Stability against breakup of charges (+3, −3, +4, −3) of masses (5, 2, 1, 1)

Four point charges move in continuous three-dimensional space, with H = Σ pᵢ²/2mᵢ + Σᵢ<ⱼ qᵢqⱼ/rᵢⱼ and ħ = 1. Particles 1 to 4 have charges +3, −3, +4, −3 and masses 5, 2, 1, 1. E is the bottom of the spectrum, at zero total momentum. Labels such as 12 name groups of particles. Is there a bound state, and by how much?

All bounds are rounded outwards (lower ones down, upper ones up). Percentages come from the printed numbers and, except the first trial function's, are rounded down.

By the HVZ theorem the continuum starts at the lowest breakup into two fragments. A trial energy proves binding only against lower bounds on those. A fragment with no attraction counts as 0, and a pair with attraction −g/r and ν = 1/mᵢ + 1/mⱼ has −g²/(2ν). Triples are bounded below by a verified local energy (Barta) or by their pairs. Upper bounds come from Gaussians or from their own breakups. Rounded outwards:
12: g = 9, ν = 0.7, energy [−57.8572, −57.8571]
14: g = 9, ν = 1.2, energy −33.75
23: g = 12, ν = 1.5, energy −48
34: g = 12, ν = 2, energy −36
123: [−57.9610, −57.8571], not shown to be below its pair 12
124: [−57.9546, −57.8571], not shown to be below its pair 12
134: [−36.0688, −36.0000], not shown to be below its pair 34
234: [−53.8074, −53.6457], at least 11% below its pair 23

The breakups are:
fragments | their charges | energy
12 + 34 | 0, +1 | [−93.8572, −93.8571]
14 + 23 | 0, +1 | −81.75
124 + 3 | −3, +4 | [−57.9546, −57.8571]
123 + 4 | +4, −3 | [−57.9610, −57.8571]
234 + 1 | −2, +3 | [−53.8074, −53.6457]
134 + 2 | +4, −3 | [−36.0688, −36.0000]
13 + 24 | +7, −6 | 0
The lowest is 12 + 34.

A first trial function is exp(−Σ aᵢⱼrᵢⱼ²), with a₁₂ = 47, a₁₄ = 0.11, a₂₃ = 0.12, a₃₄ = 10 and the rest zero. Its kinetic energy is (3/2)Σaν ≈ (3/2)(47 × 0.7 + 0.11 × 1.2 + 0.12 × 1.5 + 10 × 2) ≈ 79.8. Each ⟨1/r⟩ is √(8/(πΩ)), where Ω is the pair's resistance in a network of conductances aᵢⱼ: Ω₁₂ = 0.02125, Ω₁₃ = 4.376, Ω₁₄ = 4.381, Ω₂₃ = 4.375, Ω₂₄ = 4.380, Ω₃₄ = 0.09943. The potential energy is −9 × 10.95 + 12 × 0.7628 − 9 × 0.7624 − 12 × 0.7629 + 9 × 0.7625 − 12 × 5.061 ≈ −159.3. The total, about −79.5, is 15% short of −93.8572.

Sums of such Gaussians, with every aᵢⱼ locally optimized as a random search adds terms, under a growing cap on their widths, give in ball arithmetic the upper bounds U. Margins are relative, and rounded down.
Gaussians | U | margin below −93.8572 | seconds
1 | −79.60 | −15.2% | 0.06
3 | −90.86 | −3.20% | 0.2
8 | −93.55 | −0.328% | 0.4
20 | −93.8379 | −0.0206% | 1.1
60 | −93.8533 | −0.00416% | 2.4
200 | −93.8558 | −0.00150% | 9.9

The best U stays 0.0013 above the fragments' upper bound, with ⟨r₂₄⟩ = 19 in the last trial state. So no binding is found, though these bounds don't exclude it. A separate splitting of H into triples gives E ≥ −103.28, so the binding energy is at most 9.43.